The one-dimensional soft-Coulomb model of [H–He–H–H]⁺

Four electrons on a continuous line repel by w(r) = 1/√(r² + 1), in atomic units. Fixed nuclei of charges 1, 2, 1 and 1 at x = −3.25, −0.75, 1.25 and 3.25 attract each with v(x) = −1/√((x + 3.25)² + 1) − 2/√((x + 0.75)² + 1) − 1/√((x − 1.25)² + 1) − 1/√((x − 3.25)² + 1). E is the lowest singlet, and E′ the lowest triplet. Nuclear repulsion is not included.

Bounds, including those on v, orbital energies and Onsager's cost, are rounded outwards (lower ones down, upper ones up). Gaps and the percentage recovered come from the printed numbers.

Cutting the line at ±12 with Neumann conditions can only lower E, and v ≥ −0.432 outside. With one, two, three or four electrons out there, their repulsion dropped and the rest bounded as below, the energy is at least −5.946 − 0.432 = −6.378, −4.633 − 2 × 0.432 = −5.497, −2.648 − 3 × 0.432 = −3.944 or −4 × 0.432 = −1.728. So a lower bound for |x| < 12 holds on the whole line, up to −6.378.

At the nuclei, v(−3.25) = −1 − 2/√7.25 − 1/√21.25 − 1/√43.25 = −2.112, v(−0.75) = −1/√7.25 − 2 − 1/√5 − 1/√17 = −3.061, v(1.25) = −1/√21.25 − 2/√5 − 1 − 1/√5 = −2.559 and v(3.25) = −1/√43.25 − 2/√17 − 1/√5 − 1 = −2.084. Inside the cuts, orbitals 1 to 6 have energies of at least −2.648, −2.153, −1.816, −1.508, −1.151, −0.882. Dropping w gives E ≥ −2 × 2.648 − 2 × 2.153 = −9.602.

Onsager: w is positive definite, so the four electrons with countercharges 0.8, 1.3, 0.9 and 0.7 at −3.25, −0.75, 1.25 and 3.25 have energy ≥ 0, self-terms included. In place of their repulsion, v becomes −0.2/√((x + 3.25)² + 1) − 0.7/√((x + 0.75)² + 1) − 0.1/√((x − 1.25)² + 1) − 0.3/√((x − 3.25)² + 1), at a cost of ½(4 + 0.8² + 1.3² + 0.9² + 0.7²)w(0) + 1.8w(2) + 1.04w(2.5) + 0.91w(4) + 0.72w(4.5) + 0.56w(6.5) ≤ 5.469. The new levels inside the cuts give E ≥ −2 × 0.659 − 2 × 0.420 − 5.469 = −7.627, recovering 71% of w's effect (about 2.79).

A preliminary trial state gives E ≤ −6.8. Bazley's inequality w ≥ P[P(w + c)⁻¹P]⁻¹P − c holds for any projection P and shift c > 0. If P keeps the orbital products with energy under the cutoff −6.8 + 6c, all others stay at or above −6.8, and a finite matrix gives the bound. Projected singly, the pairs in the orbitals (1,1,2,2), even or odd under exchange, would trade means for harmonic means:
pair | number | ⟨w⟩ | 1/⟨1/(w + 0.1)⟩ − 0.1
(1,1) even | 1 | 0.715 | 0.645
(1,2) odd | 3 | 0.528 − 0.104 ≈ 0.424 | 0.382
(1,2) even | 1 | 0.528 + 0.104 ≈ 0.632 | 0.544
(2,2) even | 1 | 0.538 | 0.419
First order is about −9.602 + 0.715 + 3 × 0.424 + 0.632 + 0.538 ≈ −6.445. The cutoff −6.2 keeps 213 singlets and gives −6.815. The best trial state's main configurations in the first eight orbitals have these uncertified weights.
orbitals | energy | in that matrix's lowest state | in the best trial state
(1,1,2,2) | −2 × 2.648 − 2 × 2.153 = −9.602 | 0.5389 | 0.5347
(1,1,2,4) | −2 × 2.648 − 2.153 − 1.508 = −8.957 | 0.2615 | 0.2615
(1,2,2,3) | −2.648 − 2 × 2.153 − 1.816 = −8.770 | 0.0727 | 0.0745
(1,1,3,3) | −2 × 2.648 − 2 × 1.816 = −8.928 | 0.0707 | 0.0704
(1,1,4,4) | −2 × 2.648 − 2 × 1.508 = −8.312 | 0.0141 | 0.0143
(1,1,3,5) | −2 × 2.648 − 1.816 − 1.151 = −8.263 | 0.0106 | 0.0107
(1,1,2,6) | −2 × 2.648 − 2.153 − 0.882 = −8.331 | 0.0081 | 0.0081
all others | – | 0.0234 | 0.0258

Rayleigh–Ritz with walls at ±12 gives upper bounds, and gaps are relative to w's effect, 2.79.
c | cutoff | Neumann states | lower | upper | gap | time
0.1 | −6.2 | 213 | −6.8148 | −6.8060 | 0.32% | 0.16 s
0.3 | −5 | 703 | −6.8099 | −6.8071 | 0.10% | 0.55 s
At the fixed cutoff −6.2, c = 0.005 gives −6.8168, c = 0.05 gives −6.8157, c = 0.1 gives −6.8148 and c = 0.11 gives only the omitted states' −6.2 − 6 × 0.11 = −6.86. Altogether −6.8099 ≤ E ≤ −6.8071.

The same method encloses the other state.
state | bound without w (inside the cuts) | main orbitals and weight | lower | upper | minus E
lowest triplet | −9.265 | (1,1,2,3), 65% | −6.7207 | −6.7177 | [0.0864, 0.0922]

Moving the four nuclei gives:
spacings | nuclear repulsion | that plus E | E′ − E (≥ 0 by Lieb–Mattis)
1.5, 1, 1 | 4.7713 | [−3.5000, −3.4952] | [0.2844, 0.2942]
2, 1.5, 1.5 | 3.6618 | [−3.8127, −3.8092] | [0.1701, 0.1801]
2.5, 2, 2 | 2.93848 | [−3.8715, −3.8686] | [0.0864, 0.0922]
3, 2.5, 2.5 | 2.4418 | [−3.8437, −3.8397] | [0.0333, 0.0432]
4, 3.5, 3.5 | 1.8148 | [−3.7451, −3.7397] | [0, 0.0107]
So along this path the total has a local minimum between (2, 1.5, 1.5) and (3, 2.5, 2.5).